Weighted clusters for the spin-1/2 ring-exchange model on a five-coordinated tetragonal net, J = (1, 1, 0.2), K = 1

Spins 1/2 sit on an infinite five-coordinated tetragonal net. Its 3D cell has eight sites (A1 to A8), and A7(1,1,0) is A7 shifted by (1,1,0) cells. Each cell's 20 bonds form three symmetry classes:
class 1, J₁ = 1: A1–A3, A1–A4, A2–A7(1,1,0), A2–A8(1,0,−1), A3–A5, A4–A5, A6–A7, A6–A8(0,−1,−1) (making squares)
class 2, J₂ = 1: A1–A3(0,1,0), A1–A4(1,0,−1), A2–A7(1,0,0), A2–A8, A3–A5(1,0,0), A4–A5(0,1,1), A6–A7(1,0,0), A6–A8 (making squares)
class 3, J₃ = 0.2: A1–A2, A3–A7(1,0,1), A4–A8(0,0,1), A5–A6 (making dimers)
H = Σ J Sᵢ·Sⱼ + K Σ R counts each bond once, with K = 1 and ħ = 1. Each cell has a term R on the rings A1–A3(0,1,0)–A5(1,1,0)–A4(1,0,−1) and A2–A7(1,0,0)–A6–A8. It is the cyclic permutation of the four spins plus its inverse. Bound the ground-state energy per site, e.

Bounds are rounded outwards (lower ones down, upper ones up). Gaps and percentages come from the printed numbers.

Let c₁, c₂, c₃ be the means of ⟨S·S⟩ over each class and r that of ⟨R⟩ over the rings. Then e = c₁ + c₂ + 0.1 c₃ + 0.25 r. One bond has S·S = −3/4, 1/4 at total spin 0, 1, with levels −0.75, 0.25 in classes 1 and 2; −0.15, 0.05 in class 3. R lies between −2 and 2. Term by term, e ≥ −2 × 0.75 − (1/2) × 0.15 − (1/4) × 2 = −2.0750.

Any state bounds e from above. These repeat a unit along the given cell vectors, perhaps with commuting or disjoint gates on top, so that interval arithmetic can evaluate them on the infinite lattice.
optimized unit | repeated by | e ≤
eight unentangled spins | (1,0,0) (0,1,0) (0,0,1) | −0.525 + 10⁻⁶
two 12-site clusters | (1,1,0) (1,0,−2) (1,−1,−1) | −0.8166
two 12-site clusters joined by six 4-site gates | (1,1,0) (1,0,−2) (1,−1,−1) | −0.8318

For Anderson's cluster bound, spread one cell's total couplings, 8 for c₁, 8 for c₂, 0.8 for c₃ and 2 for r, over the matching terms in a cluster, to make an operator W. Averaged over its symmetry copies, ⟨W⟩ = 8e in the ground state, so e ≥ λ/8 for its lowest eigenvalue λ. The weights can be tuned, and other terms added with weights that cancel over equivalent places, since neither changes that average. These are five of 38 clusters tried with tuned weights, each the best trade-off of bound and simplicity in its size range, except III, picked as a weaker contrast:
I, A1 with its five neighbours and three further sites: A1, A2, A3(0,1,0), A4(1,0,−1), A5(1,1,0), A3, A4, A8(1,0,0), A7(1,1,1)
II, a class-2 square with seven of its twelve neighbours: A1, A3(0,1,0), A5(1,1,0), A4(1,0,−1), A8(1,0,0), A6(1,1,0), A7(1,1,1), A2, A3(1,1,0), A4(1,1,0), A4
III, a class-2 square with four of its twelve neighbours and four further sites: A1, A3(0,1,0), A5(1,1,0), A4(1,0,−1), A2, A8(1,0,0), A6(1,1,0), A7(1,1,1), A2(0,0,1), A7(1,1,0), A8(1,0,−1), A6(1,1,1)
IV, a class-2 square with nine of its twelve neighbours: A1, A3(0,1,0), A5(1,1,0), A4(1,0,−1), A8(1,0,0), A6(1,1,0), A7(1,1,1), A2, A3(1,1,0), A4(1,1,0), A4, A5(1,0,−1), A3
V, a class-2 square with its twelve neighbours: A1, A3(0,1,0), A5(1,1,0), A4(1,0,−1), A2, A8(1,0,0), A6(1,1,0), A7(1,1,1), A3, A4, A1(0,1,0), A5(0,1,0), A1(1,0,−1), A3(1,1,0), A4(1,1,0), A5(1,0,−1)

The table has certified lower bounds on e, with the number of free weights in brackets. The gap is from a row's best bound to the best trial state's energy, relative to 0.8943, that state's depth below the infinite-temperature energy 0.0625.
cluster | sites | bonds by class | equal weights | tuned weights | added pair terms | added four-site terms | gap | seconds
I | 9 | 2+4+3 | −1.1160 | −1.0083 (2) | −1.0050 (7) | −1.0019 (28) | 19% | 0.4
II | 11 | 3+4+4 | −1.0121 | −0.9948 (8) | −0.9815 (38) | not run | 17% | 3
III | 12 | 8+4+4 | −1.2513 | none free | −1.2513 (1) | none free | 47% | 0.2
IV | 13 | 5+4+4 | −0.9944 | −0.9723 (10) | −0.9646 (58) | not run | 15% | 33
V | 16 | 8+4+4 | −0.9447 | none free | −0.9447 (1) | not run | 13% | 11
The 11 sites of II beat the 12 of III by 0.2698.

Number the sites of V from 1 to 16. Equal weights put 1 for c₁ on 1–9, 1–10, 2–11, 2–12, 3–14, 3–15, 4–13, 4–16; 2 for c₂ on 1–2, 1–4, 2–3, 3–4; 0.2 for c₃ on 1–5, 2–8, 3–7, 4–6; 2 for r on 1–2–3–4. For total Sᶻ = 2, 3, 4, 5, 6, W's lowest levels are −7.5575, −7.5575, −7.5575, −7.5481, −6.3387, and no other sector goes below the least of them. Interval Cholesky factorization proves W ≥ −7.5576, so e ≥ −0.9447.

So −0.9447 ≤ e ≤ −0.8318, which is 0.3068 to 0.4197 below the unentangled state's −0.525. Diagonalizing 16 sites with periods (1,1,0) (1,−1,−1) (0,0,1) gives an uncertified −0.9803, which the lower bound rules out for the infinite lattice.
uncertified mean | optimum of cluster V | best trial state | difference × coefficient in e
c₁ | −0.2391 | −0.1161 | 0.1230
c₂ | −0.2484 | −0.2494 | −0.0010
c₃ | −0.1185 | −0.0696 | 0.0049
r | −1.7811 | −1.8377 | −0.0142
The last column adds up to 0.1127, which differs from cluster V's gap of 0.1129 owing to rounding.

Retuning cluster IV, without added terms, at other values of K gives these bounds, beside its uncertified means:
K | e ≥ | c₁ | c₂ | c₃ | r
0.25 | −0.7502 | −0.41 | −0.30 | −0.19 | −0.31
0.5 | −0.7896 | −0.39 | −0.27 | −0.17 | −0.92
0.75 | −0.8619 | −0.30 | −0.24 | −0.14 | −1.64
1.25 | −1.0896 | −0.24 | −0.25 | −0.11 | −1.90
1.5 | −1.2096 | −0.23 | −0.25 | −0.11 | −1.93
2 | −1.4533 | −0.21 | −0.25 | −0.10 | −1.96
Used as a trial state at another K, the original ground state has energy e + (0.25 r)(K − 1), which can't be below that row's bound. Since e ≤ −0.8318, K = 0.25 gives r ≤ (−0.7502 + 0.8318)/(−0.1875) ≤ −0.435.